A bulk donor with Rashba coupling, in a Zeeman field

In effective atomic units, H = ½p² + 0.6(σ_xp_y − σ_yp_x) − 0.2σ_z − 1/r, with Pauli matrices σ. Enclose E, the lowest level with J_z = L_z + σ_z/2 = −3/2 and odd parity in z, in the 3D continuum.

Bounds, including intermediate ones, are rounded outwards (lower ones down, upper ones up). Gaps and percentages come from the printed numbers.

Without the attraction, H₀ has the lowest band ½p² − √((0.6p_y)² + (0.6p_x)² + 0.2²). At its minimum the spin makes an angle with the field whose cosine is 5/9, and the energy is E₀ = −0.6²/2 − 0.2²/0.72 = −53/225.

Absorbing the coupling into a matrix gauge field costs at most (0.36 + 0.36)/2, so the diamagnetic inequality in z > 0 gives E ≥ −0.125 − 0.36 − 0.2 = −0.685. Giving 0.185p² to the attraction puts its lowest level in this sector, n = 3, at −(1/18)/0.37. Then the band of H₀ − 0.185p² starts at −0.6²/1.26 − 0.63·0.2²/0.72 ≥ −0.3208. Together, E ≥ −0.4710. From above, the trial function r² e^(−λr) with nℓ, m, spin = 3d, −1, ↓ has ⟨H⟩ = 0.5λ² − (1/3)λ + 0.2, and λ = 0.33 gives E ≤ 0.1445.

To prove E ≥ ε, show that H − ε has no negative eigenvalue. For a share t of the kinetic energy, write H − ε = [t(p² + λ²)/2 − 1/r] + W. The bracket is diagonal in the Sturmians, which are Coulomb functions with the common exponent λ and ⟨1/r⟩ = 1. Its entries are tλn − 1, with n = radial nodes + ℓ + 1, so only the first few are negative. If W ≥ 0, then W ≥ WP(PWP)⁻¹PW for any projector P (Aronszajn), and with P on a few Sturmians that leaves a finite matrix. For one function φ, with w = ⟨s, Wφ⟩ on each Sturmian s, the determinant changes sign, so that one negative eigenvalue is lifted, if ⟨φ, Wφ⟩ + Σw²/(tλn − 1) < 0. Sturmians left out of a table have w = 0.

Take t = 0.34, λ = 0.8 and ε = −0.419. Then the band of H₀ − 0.17p² starts at −0.6²/1.32 − 0.66·0.2²/0.72 ≥ −0.30940. That is at least ε + tλ²/2 = −0.3102, so W ≥ 0. For the single Sturmian φ with nℓ, m, spin = 3d, −1, ↓,
  Wφ = [1.584/r + 0.099 + 0.6(σ_xp_y − σ_yp_x) − 0.2σ_z]φ.
The table has each operator's element between s and φ at λ = 1. By scaling, w is their sum with the weights 0.099/0.8 = 0.12375, 0.6 and −0.2/0.8 = −0.25, plus 1.584 for s = φ.
s (nℓ, m, spin) | overlap | σ_xp_y − σ_yp_x | σ_z | w | tλn − 1 | w²/(tλn − 1)
3d, −1, ↓ | 3 | 0 | −3 | 2.705 | −0.184 | −39.77
4d, −1, ↓ | −√6/2 | 0 | √6/2 | −0.4577 | 0.088 | 2.381
4f, −2, ↑ | 0 | −√6 | 0 | −1.470 | 0.088 | 24.56
The last column and ⟨φ, Wφ⟩ = 2.705 add up to −10 < 0. That lifts the bracket's only negative entry, so E ≥ −0.419.

Now P takes all Sturmians with n ≤ N. The upper bound is Rayleigh–Ritz's in the same shells, with its own λ, and both are checked in interval arithmetic.
N | functions | λ | t | lower | upper | gap/binding | seconds, given λ
3 | 1 | 0.85 | 0.32 | −0.419 | 0.15 | 5.1 | 0.01
4 | 3 | 0.8 | 0.3 | −0.393 | −0.309 | 0.76 | 0.009
5 | 6 | 0.75 | 0.273 | −0.366 | −0.327 | 0.35 | 0.01
7 | 15 | 0.75 | 0.244 | −0.3493 | −0.3436 | 0.051 | 0.01
9 | 28 | 0.75 | 0.24 | −0.34660 | −0.34600 | 0.0054 | 0.01
12 | 55 | 0.75 | 0.239 | −0.3463324 | −0.3463138 | 1.7e-4 | 0.02
16 | 105 | 0.75 | 0.239 | −0.34632269 | −0.34632258 | 9.9e-7 | 0.03
The binding energy obeys 0.11076702 ≤ E₀ − E ≤ 0.11076714, and relative gaps use its lower end. The earlier lower bounds fall short of the best upper one by 306% (diamagnetic inequality), 113% (shared kinetic energy) and 66% (one-function projection).

Perturbation theory from −1/18 adds 0.2 at first order, and −0.72 (ℓ = 3) at second order. Its total, −0.576, is below the best lower bound by 207% of the binding energy.

Keeping only the lowest angular momenta, at N = 12 and the same λ, with t searched afresh:
max ℓ | its weight in ψ at N = 16 (uncertified) | lower | upper
2 | 0.1709 | −0.419 | 0.15
3 | 0.5852 | −0.393 | −0.311
4 | 0.0842 | −0.367 | −0.328
5 | 0.1247 | −0.358 | −0.3410
6 | 0.0154 | −0.3491 | −0.3440

The best Ritz function's moments (uncertified), with the first trial's in brackets, are ⟨1/r⟩ ≈ 0.173 (0.110), ⟨r⟩ ≈ 6.56 (10.6), ⟨σ_xp_y − σ_yp_x⟩ ≈ −0.563 (0) and ⟨σ_z⟩ ≈ 0.455 (−1.00).

Other levels, bounded the same way:
sector | level | lower | upper | level − E ≥ | ≤
J_z = 1/2, even in z | 1 | −0.91188 | −0.91187 | −0.56556 | −0.56554
J_z = −1/2, even in z | 1 | −0.73844 | −0.73843 | −0.39212 | −0.39210
J_z = 3/2, even in z | 1 | −0.51046 | −0.51045 | −0.16414 | −0.16412

The sector's lowest level of H + gσ_z is concave in g, and its slope is the mean ⟨σ_z⟩. So the chords between lower bounds at ±g and E ≤ −0.34632258 enclose that mean.
g | lower at g | lower at −g | mean ≥ | ≤
0.06 | −0.32326374 | −0.37759035 | 0.38 | 0.53
0.006 | −0.34363439 | −0.34909335 | 0.448 | 0.462
0.0006 | −0.34605014 | −0.34659608 | 0.4540 | 0.4559